Boundary terms in a cluster bound for the Kondo–Hubbard model on the trellis lattice at n = 1

Spin-½ electrons move on an infinite two-dimensional lattice with sites A and B in each cell. Each site i also has a localized spin ½, labelled i′. Each cell's bonds, with the far end's cell offset in brackets, are of three types:
  α (legs): A–A(1,0), B–B(1,0), with t = 1
  β (rungs): A–B, with t = 1
  γ (between ladders): B–A(0,1), B–A(1,1), with t = 0.25
Each site has five bonds.

  H = −Σ_bonds t T_ij + Σ_sites [U d_i + J_K S_i·S_i′],

with T_ij = Σ_σ (c†_iσ c_jσ + h.c.), n_i = n_i↑ + n_i↓, d_i = n_i↑ n_i↓ and S_i the spin at i. Here U = 16 and J_K = −8. There is n = 1 electron per site, and e is the ground-state energy per site.

Take the cluster A00 B00 B10 A11, with sites numbered 1 to 4 in that order. Sites are named by position, so B10 is site B of cell (1,0). Which equalities between the means of equivalent operators raise its lower bound on e most, once the weights of H's own terms are optimized?

Bounds are rounded outwards (lower ones down, upper ones up). Gaps and percentages come from the printed numbers.

Averaging a ground state over the lattice's symmetries keeps its energy and gives equivalent terms equal means. All sites are equivalent. So if a cluster operator h has the same total coefficient, for each type of term, as one cell of H − μ Σ n_i, then 2e − 2μ = ⟨h⟩, which is at least the lowest level λ of h over all sectors of particle number and Sᶻ. Each bound has its own best μ, and a cluster's means refer to a mixture of the lowest states of h with the right density. The cluster has the bonds α 23, β 12, γ 24 34. Equal weights give
  h = −2 T_23 − T_12 − 0.25(T_24 + T_34) − 4(S_1·S_1′ + S_2·S_2′ + S_3·S_3′ + S_4·S_4′) + 8(d_1 + d_2 + d_3 + d_4) − μ[0.5(n_1 + n_2 + n_3 + n_4)],
and e ≥ −2.6346 at μ ≈ 10.00. The largest sector has 346 states. Some of the means that should agree are (uncertified)
  S_1·S_1′ 0.246, S_2·S_2′ 0.219, S_3·S_3′ 0.222, S_4·S_4′ 0.250;
  d_1 0.008, d_2 0.053, d_3 0.046, d_4 0.001;
  T_24 0.021, T_34 0.083.
The optimized weights, at μ = 8.25, round to
  h = −2 T_23 − T_12 − 0.37 T_24 − 0.13 T_34 − 1.58 S_1·S_1′ − 10.29 S_2·S_2′ − 4.13 S_3·S_3′ − 0.64 d_1 + 29.93 d_2 + 2.71 d_3 + 0.34 n_1 − 15.21 n_2 − 1.62 n_3 − 0.01 n_4.
With 0, 1, 2, … electrons the lowest levels are about 0.00, −18.11, −21.12, −21.204, −21.208, −21.211, −21.09, −18.61, −1.00. The proved minimum gives e ≥ [−21.2109 + 8.25 × 2]/2 ≥ −2.3555. A separate certificate, not shown, has less rounded coefficients, and its own minimum over all particle numbers gives −2.3538.

Upper bounds come from trial states. Uncorrelated sites, filled at random so as to minimize just the on-site terms, have energy −2. A Fermi sea among frozen local spins (hardly any net spin) gives e ≤ −2.1515. Separate strips holding 3/5 of the bonds, in matrix-product states of bond dimension 120, give e ≤ −2.1662. A gap is the distance from a lower bound to −2.1662, relative to the energy −2 + 2.1662 = 0.1662 gained over the uncorrelated sites.

If operators F and G are equivalent in the lattice, a multiple of F − G may be added to h, and the best one forces ⟨F⟩ = ⟨G⟩. We write X_ij = Σ_σ (c†_iσ c_jσ + h.c.) n_i,−σ, Y_ij = Σ_σ (c†_iσ c_jσ + h.c.)(n_i,−σ − n_j,−σ)² and S_ij = ½ c†_i σ c_j + h.c. (σ being the Pauli matrices). For the five types of operator whose means disagree most, among simple ones on up to three orbitals, imposing just the most violated relation gives
  n_3 S_3′·S_4 − n_2 S_2′·S_4, with mean 0.109: e ≥ −2.3534;
  n_2 S_3′·S_4 − n_3 S_2′·S_4, with mean 0.108: e ≥ −2.3534;
  S_3′·S_4 − S_2′·S_4, with mean 0.108: e ≥ −2.3534;
  S_3·S_4 − S_2·S_4, with mean 0.099: e ≥ −2.3534;
  n_2 S_3·S_4 − n_3 S_2·S_4, with mean 0.099: e ≥ −2.3534.
Each step below makes such trials and keeps the best, reoptimizing all coefficients. An arrow is a translation, and ~ another symmetry.
step | F | G | their sites | ⟨F⟩, ⟨G⟩ before | both after | lower bound | its rise as a share of the starting gap
1 | n_3 S_3′·S_4 | n_2 S_2′·S_4 | B10 A11 ~ B00 A11 | 0.056, −0.053 | −0.003 | −2.3534 | 0.2%
2 | X_13 | X_31 | A00 B10 ~ B10 A00 | 0.041, −0.031 | 0.006 | −2.3453 | 4.3%
3 | S_3·S_24 | S_2·S_34 | B10 B00 A11 ~ B00 B10 A11 | −0.007, −0.044 | −0.012 | −2.3436 | 0.9%
4 | S_1′·S_2 | S_1·S_2′ | A00 B00 ~ A00 B00 | −0.207, −0.245 | −0.215 | −2.3421 | 0.8%
5 | S_2·S_3′ | S_2′·S_3 | B00 B10 ~ B00 B10 | −0.417, −0.429 | −0.425 | −2.3410 | 0.6%
6 | Y_34 | Y_24 | B10 A11 ~ B00 A11 | 0.070, 0.058 | 0.059 | −2.3406 | 0.2%
7 | S_3′·S_34 | S_4′·S_34 | B10 A11 ~ A11 B10 | 0.002, −0.005 | −0.001 | −2.3406 | 0%
8 | X_42 | X_24 | A11 B00 ~ B00 A11 | 0.045, 0.037 | 0.040 | −2.3404 | 0.1%
9 | n_3 S_2·S_4 | n_2 S_3·S_4 | B10 B00 A11 ~ B00 B10 A11 | −0.013, −0.018 | −0.014 | −2.3404 | 0%

At step 3 the largest mismatch, 0.042 between X_43 and X_34, would have gained 0.0006, against 0.0017 for the one kept.

Optimizing the weights of H's terms imposes 10 relations and gives −2.3538. Whole families (on any orbitals, primed or not), with P_ij = c†_i↑ c†_i↓ c_j↓ c_j↑ + h.c. and R_kij = c†_k↑ c†_k↓ (c_i↓ c_j↑ + c_j↓ c_i↑) + h.c., add to that:
family | more relations | lower bound | share of that gap closed
+ X_ij | 6 | −2.3448 | 4.8%
+ S_k·S_ij | 8 | −2.3451 | 4.6%
+ n_k S_i·S_j | 23 | −2.3502 | 1.9%
+ S_i·S_j | 8 | −2.3506 | 1.7%
+ d_k S_i·S_j | 23 | −2.3515 | 1.2%
+ n_i d_j | 6 | −2.3530 | 0.4%
+ n_i n_j | 1 | −2.3532 | 0.3%
+ Y_ij | 1 | −2.3532 | 0.3%
+ R_kij | 1 | −2.3533 | 0.3%
+ n_k T_ij | 1 | −2.3533 | 0.3%
+ P_ij | 1 | −2.3536 | 0.1%
+ the families on up to two orbitals together | 24 | −2.3402 | 7.2%
+ the families on up to three orbitals together | 81 | −2.3389 | 7.9%
The first eight families' largest mismatches at the optimized weights are X_13 0.039 against X_31 −0.032; S_3′·S_13 0.008 against S_1′·S_13 −0.029; n_3 S_3′·S_4 0.056 against n_2 S_2′·S_4 −0.053; S_3′·S_4 0.055 against S_2′·S_4 −0.053; d_1 S_1′·S_2 −0.0002 against d_2 S_1·S_2′ −0.003; n_4 d_2 0.017 against n_3 d_4 0.016; n_2 n_4 0.999 against n_3 n_4 0.998; Y_34 0.072 against Y_24 0.059.
The families d_k T_ij and d_i d_j, with two relations in all, gain next to nothing alone and have no row. The last row took 47 s from a warm start, and the nine chosen relations reach 90% of its gain over their starting point.

The gap 0.1727 of the best bound splits among the terms of H by the difference of their uncertified means:
term | coefficient per site | mean in the bound | in the best trial state | part of the gap
S_i·S_i′ | −8 | 0.2413 | 0.2459 | −0.037
d_i | 16 | 0.0164 | 0.0080 | −0.134
T_ij on α bonds | −1 | 0.5524 | 0.2167 | 0.336
T_ij on β bonds | −0.5 | 0.2035 | 0.2218 | −0.009
T_ij on γ bonds | −0.25 | 0.0689 | 0.0000 | 0.017

Result: −2.3389 ≤ e ≤ −2.1662, a gap of 104%. The lower bound comes from adding the families on up to three orbitals together, by a separate certificate that is not shown. The best mean-field energy found, −2.1515, is too high by 0.0147 to 0.1874.